Adsorbed layer on the stuffed honeycomb lattice, with V₁, V₁′, V₂, V₃′, ε_A and ε_B

The infinite stuffed honeycomb lattice consists of the integer points (x, y), of type A where x − y is divisible by 3 and B elsewhere, with metric R² = x² + xy + y². Each site has an occupation n = 0 or 1, and H = Σ V nᵢnⱼ, counting each pair once, with couplings labelled by symmetry class. A particle also costs ε_A on type A and ε_B on type B. The particles model adatoms on the top (A) and hollow (B) sites of a close-packed layer, ignoring any lower symmetry of the substrate.

class | R² | example | pairs per site
1 | 1 | (0,0) to (1,0), A–B | 2
1′ | 1 | (1,0) to (0,1), B–B | 1
2 | 3 | (2,0) to (0,1), B–B | 2
3′ | 4 | (−1,0) to (1,0), B–B | 1

Bound the least energy per site E₀ at each coverage θ from 0 to 1, for (V₁, V₁′, V₂, V₃′, ε_A, ε_B) = (4, 3, 1, 2, 2, 0) and (4, 2, 2, 1, 0, 2).

With spatial averages θ = ⟨n⟩ and P = ⟨nᵢnⱼ⟩, the energy per site is E = 2V₁P₁ + V₁′P₁′ + 2V₂P₂ + V₃′P₃′ + (1/3)ε_A θ_A + (2/3)ε_B θ_B. An inequality that holds in every state of a small cluster can be averaged over all the cluster's symmetry images. That makes it a linear constraint on these moments in any configuration, periodic or not. Below, a, b, c, … are the values on a cluster's sites, in order, and brackets give the classes of their pairs. Coexisting domains of two structures attain the chord between their points (θ, E). Kanamori's method proves a chord to be E₀ by writing E minus the chord as a sum of nonnegative terms. Overall θ = (θ_A + 2θ_B)/3.

For (4, 3, 1, 2, 2, 0), E = (2/3)θ_A + 8P₁ + 3P₁′ + 2P₂ + 2P₃′. A search of periodic cells suggests these structures, with moments (θ_A, θ_B, P₁, P₁′, P₂, P₃′):
I: the empty lattice; (0, 0, 0, 0, 0, 0); θ = 0, E = 0
II: particles only at (1,0), with periods (3,0), (0,3) (9-site √3×√3 cell); (0, 1/6, 0, 0, 0, 0); θ = 1/9, E = 0
III: particles on type A and vacancies on type B; (1, 0, 0, 0, 0, 0); θ = 1/3, E = 2/3
IV: particles only at (0,0), (1,0), (1,1), (2,2), with periods (3,0), (0,3) (9-site √3×√3 cell); (1, 1/6, 1/6, 0, 0, 0); θ = 4/9, E = 2
V: vacancies only at (1,0), (0,1), (2,1), (0,2), with periods (3,0), (0,3) (9-site √3×√3 cell); (1, 1/3, 1/3, 0, 1/6, 0); θ = 5/9, E = 11/3
VI: vacancies only where x − y ≡ 1 mod 3 (3-site cell); (1, 1/2, 1/2, 0, 1/2, 0); θ = 2/3, E = 17/3
VII: vacancies only at (2,0), (0,1), with periods (3,0), (0,3) (9-site √3×√3 cell); (1, 2/3, 2/3, 1/3, 1/2, 1/3); θ = 7/9, E = 26/3
VIII: vacancies only at (0,1), with periods (3,0), (0,3) (9-site √3×√3 cell); (1, 5/6, 5/6, 2/3, 2/3, 2/3); θ = 8/9, E = 12
IX: the full lattice; (1, 1, 1, 1, 1, 1); θ = 1, E = 47/3

Chord I–II is exact, as E = (2/3)θ_A + 8P₁ + 3P₁′ + 2P₂ + 2P₃′ ≥ 0.
On the centred hexagon a (1,0), b (2,0), c (0,1), d (1,1), e (2,1), f (0,2), g (1,2) [types BBBABBB; ad, bd, cd, de, df, dg in class 1; ab, ac, be, cf, eg, fg in 1′; ae, af, bc, bg, cg, ef in 2; ag, bf, ce in 3′], the integer N = a+b+c+d+e+f+g has ⟨N⟩ = θ_A + 6θ_B and ⟨N²⟩ = θ_A + 6θ_B + 12P₁ + 12P₁′ + 12P₂ + 6P₃′, so (N−1)(N−2) ≥ 0 gives L₁ = 1 − θ_A − 6θ_B + 6P₁ + 6P₁′ + 6P₂ + 3P₃′ ≥ 0.
Chord II–III is exact, as E − (3θ − 1/3) = (1/3)L₁ + 6P₁ + P₁′ + P₃′ ≥ 0.
On the equilateral triangle a (0,0), b (1,0), c (0,1) [types ABB; ab, ac in 1; bc in 1′], (a+b+c−1)(a+b+c−2) ≥ 0 gives L₂ = 1 − θ_A − 2θ_B + 2P₁ + P₁′ ≥ 0.
On a (−1,0), b (0,0), c (1,0), d (0,1) [types BABB; ab, bc, bd in 1; cd in 1′; ad in 2; ac in 3′], N = a+b+c+d has ⟨N⟩ = θ_A + 3θ_B and ⟨N²⟩ = θ_A + 3θ_B + 6P₁ + 2P₁′ + 2P₂ + 2P₃′, so (N−1)(N−2) ≥ 0 gives L₃ = 1 − θ_A − 3θ_B + 3P₁ + P₁′ + P₂ + P₃′ ≥ 0.
Chord III–IV is exact, as E − (12θ − 10/3) = L₂ + 2L₃ + (1/3)(1 − θ_A) ≥ 0.
On (−1,0), (0,0), (1,0) [types BAB; ab, bc in 1; ac in 3′], (a+b+c−1)(a+b+c−2) ≥ 0 gives L₄ = 1 − θ_A − 2θ_B + 2P₁ + P₃′ ≥ 0.
On the sites of L₁, N = a+b+c+2d+e+f+g has ⟨N⟩ = 2θ_A + 6θ_B and ⟨N²⟩ = 4θ_A + 6θ_B + 24P₁ + 12P₁′ + 12P₂ + 6P₃′, so (N−3)(N−4) ≥ 0 gives L₅ = 6 − 5θ_A − 18θ_B + 12P₁ + 6P₁′ + 6P₂ + 3P₃′ ≥ 0.
Chord IV–V is exact, as E − (15θ − 14/3) = L₂ + L₄ + (1/3)L₅ + (2/3)(1 − θ_A) ≥ 0.
On (0,0), (1,0) [types AB; in class 1], L₆ = ⟨(1−a)(1−b)⟩ = 1 − θ_A − θ_B + P₁ ≥ 0.
On a (0,−1), b (−1,0), c (0,0), d (1,0), e (0,1) [types BBABB; ac, bc, cd, ce in 1; ab, de in 1′; ad, be in 2; ae, bd in 3′], N = a+b+c+d+e has ⟨N⟩ = θ_A + 4θ_B and ⟨N²⟩ = θ_A + 4θ_B + 8P₁ + 4P₁′ + 4P₂ + 4P₃′, so (N−2)(N−3) ≥ 0 gives L₇ = 3 − 2θ_A − 8θ_B + 4P₁ + 2P₁′ + 2P₂ + 2P₃′ ≥ 0.
Chord V–VI is exact, as E − (18θ − 19/3) = (2/3)L₂ + (8/3)L₆ + L₇ + (1/3)P₁′ ≥ 0.
On (−1,0), (1,0) [types BB; in class 3′], L₈ = ⟨(1−a)(1−b)⟩ = 1 − 2θ_B + P₃′ ≥ 0.
On a (1,0), b (2,0), c (0,1), d (0,2) [types BBBB; ab, ac, cd in 1′; ad, bc in 2; bd in 3′], N = a+b+c+d has ⟨N⟩ = 4θ_B and ⟨N²⟩ = 4θ_B + 6P₁′ + 4P₂ + 2P₃′, so (N−2)(N−3) ≥ 0 gives L₉ = 3 − 8θ_B + 3P₁′ + 2P₂ + P₃′ ≥ 0.
Chord VI–VII is exact, as E − (27θ − 37/3) = 8L₆ + L₈ + L₉ + (1/3)(1 − θ_A) ≥ 0.
On (1,0), (0,1) [types BB; in class 1′], L₁₀ = ⟨(1−a)(1−b)⟩ = 1 − 2θ_B + P₁′ ≥ 0.
On the regular hexagon a (1,0), b (2,0), c (0,1), d (2,1), e (0,2), f (1,2) [types BBBBBB; ab, ac, bd, ce, df, ef in 1′; ad, ae, bc, bf, cf, de in 2; af, be, cd in 3′], N = a+b+c+d+e+f has ⟨N⟩ = 6θ_B and ⟨N²⟩ = 6θ_B + 12P₁′ + 12P₂ + 6P₃′, so (N−4)(N−5) ≥ 0 gives L₁₁ = 10 − 24θ_B + 6P₁′ + 6P₂ + 3P₃′ ≥ 0.
Chord VII–VIII is exact, as E − (30θ − 44/3) = 8L₆ + L₈ + L₁₀ + (1/3)L₁₁ + (4/3)(1 − θ_A) ≥ 0.
On (2,0), (0,1) [types BB; in class 2], L₁₂ = ⟨(1−a)(1−b)⟩ = 1 − 2θ_B + P₂ ≥ 0.
Chord VIII–IX is exact, as E − (33θ − 52/3) = 8L₆ + 2L₈ + 3L₁₀ + 2L₁₂ + (7/3)(1 − θ_A) ≥ 0.

So at chemical potential μ the ground state has θ = 1/9 for 0 < μ < 3, θ = 1/3 for 3 < μ < 12, θ = 4/9 for 12 < μ < 15, θ = 5/9 for 15 < μ < 18, θ = 2/3 for 18 < μ < 27, θ = 7/9 for 27 < μ < 30 and θ = 8/9 for 30 < μ < 33. A linear program at fixed θ also bounds E₀, starting from the range that the one-site moments leave each term alone (Fréchet's inequalities). The table gives its bound at the θ of II, III, IV, V, VI, VII and VIII as larger clusters are admitted, and the worst gap there, relative to the 13/9 by which VI beats a random arrangement with the same θ, which has E = 64/9.

θ | 1/9 | 1/3 | 4/9 | 5/9 | 2/3 | 7/9 | 8/9 | gap
each term alone (Fréchet) | 0 | 0 | 2/9 | 16/9 | 14/3 | 25/3 | 12 | 131%
plus L on ≤ 3 sites | 0 | 0 | 14/9 | 28/9 | 14/3 | 25/3 | 12 | 69%
plus L on ≤ 4 sites | 0 | 2/3 | 2 | 10/3 | 17/3 | 26/3 | 12 | 23%
plus L on ≤ 5 sites | 0 | 2/3 | 2 | 11/3 | 17/3 | 26/3 | 12 | 0
plus L on ≤ 6 sites | 0 | 2/3 | 2 | 11/3 | 17/3 | 26/3 | 12 | 0
plus L on ≤ 7 sites | 0 | 2/3 | 2 | 11/3 | 17/3 | 26/3 | 12 | 0

For (4, 2, 2, 1, 0, 2), E = (4/3)θ_B + 8P₁ + 2P₁′ + 4P₂ + P₃′. The candidates are:
I: θ = 0, E = 0
III: θ = 1/3, E = 0
IV: θ = 4/9, E = 14/9
X: vacancies only at (1,0), (2,0), (0,1), (2,1), with periods (3,0), (0,3) (9-site √3×√3 cell); (1, 1/3, 1/3, 1/9, 0, 1/9); θ = 5/9, E = 31/9
XI: vacancies only where x − y ≡ 1, 2 mod 6 (6-site cell); (1, 1/2, 1/2, 1/3, 1/6, 0); θ = 2/3, E = 6
XII: vacancies only at (1,0), (0,1), with periods (3,0), (0,3) (9-site √3×√3 cell); (1, 2/3, 2/3, 4/9, 1/3, 4/9); θ = 7/9, E = 80/9
VIII: θ = 8/9, E = 112/9
IX: θ = 1, E = 49/3

Chord I–III is exact, as E = (4/3)θ_B + 8P₁ + 2P₁′ + 4P₂ + P₃′ ≥ 0.
On (−1,0), (0,0), (0,1) [types BAB; ab, bc in 1; ac in 2], (a+b+c−1)(a+b+c−2) ≥ 0 gives L₁₃ = 1 − θ_A − 2θ_B + 2P₁ + P₂ ≥ 0.
Chord III–IV is exact, as E − (14θ − 14/3) = L₂ + L₃ + (7/3)L₆ + (1/3)L₁₃ + (8/3)P₂ ≥ 0.
Chord IV–X is exact, as E − (17θ − 6) = (1/3)L₅ + 4L₆ + 2P₂ ≥ 0.
On the centred triangle a (1,−1), b (−1,0), c (0,0), d (0,1) [types BBAB; ac, bc, cd in 1; ab, ad, bd in 2], N = a+b+c+d has ⟨N⟩ = θ_A + 3θ_B and ⟨N²⟩ = θ_A + 3θ_B + 6P₁ + 6P₂, so (N−2)(N−3) ≥ 0 gives L₁₄ = 3 − 2θ_A − 6θ_B + 3P₁ + 3P₂ ≥ 0.
On the sites of L₁₁, N = a+b+c+d+e+f has ⟨N⟩ = 6θ_B and ⟨N²⟩ = 6θ_B + 12P₁′ + 12P₂ + 6P₃′, so (N−2)(N−3) ≥ 0 gives L₁₅ = 1 − 4θ_B + 2P₁′ + 2P₂ + P₃′ ≥ 0.
Chord X–XI is exact, as E − (23θ − 28/3) = 6L₆ + (2/3)L₁₄ + L₁₅ + (1/3)(1 − θ_A) ≥ 0.
On the sites of L₁₁, N = a+b+c+d+e+f has ⟨N⟩ = 6θ_B and ⟨N²⟩ = 6θ_B + 12P₁′ + 12P₂ + 6P₃′, so (N−3)(N−4) ≥ 0 gives L₁₆ = 2 − 6θ_B + 2P₁′ + 2P₂ + P₃′ ≥ 0.
Chord XI–XII is exact, as E − (26θ − 34/3) = 6L₆ + (2/3)L₁₄ + L₁₆ + (4/3)(1 − θ_A) ≥ 0.
Chord XII–VIII is exact, as E − (32θ − 16) = 8L₆ + (1/3)L₁₁ + 2L₁₂ + (8/3)(1 − θ_A) ≥ 0.
Chord VIII–IX is exact, as E − (35θ − 56/3) = 8L₆ + L₈ + 2L₁₀ + 4L₁₂ + (11/3)(1 − θ_A) ≥ 0.
So θ = 1/3 for 0 < μ < 14, θ = 4/9 for 14 < μ < 17, θ = 5/9 for 17 < μ < 23, θ = 2/3 for 23 < μ < 26, θ = 7/9 for 26 < μ < 32 and θ = 8/9 for 32 < μ < 35.

The searches whose results were kept took 0.5 s.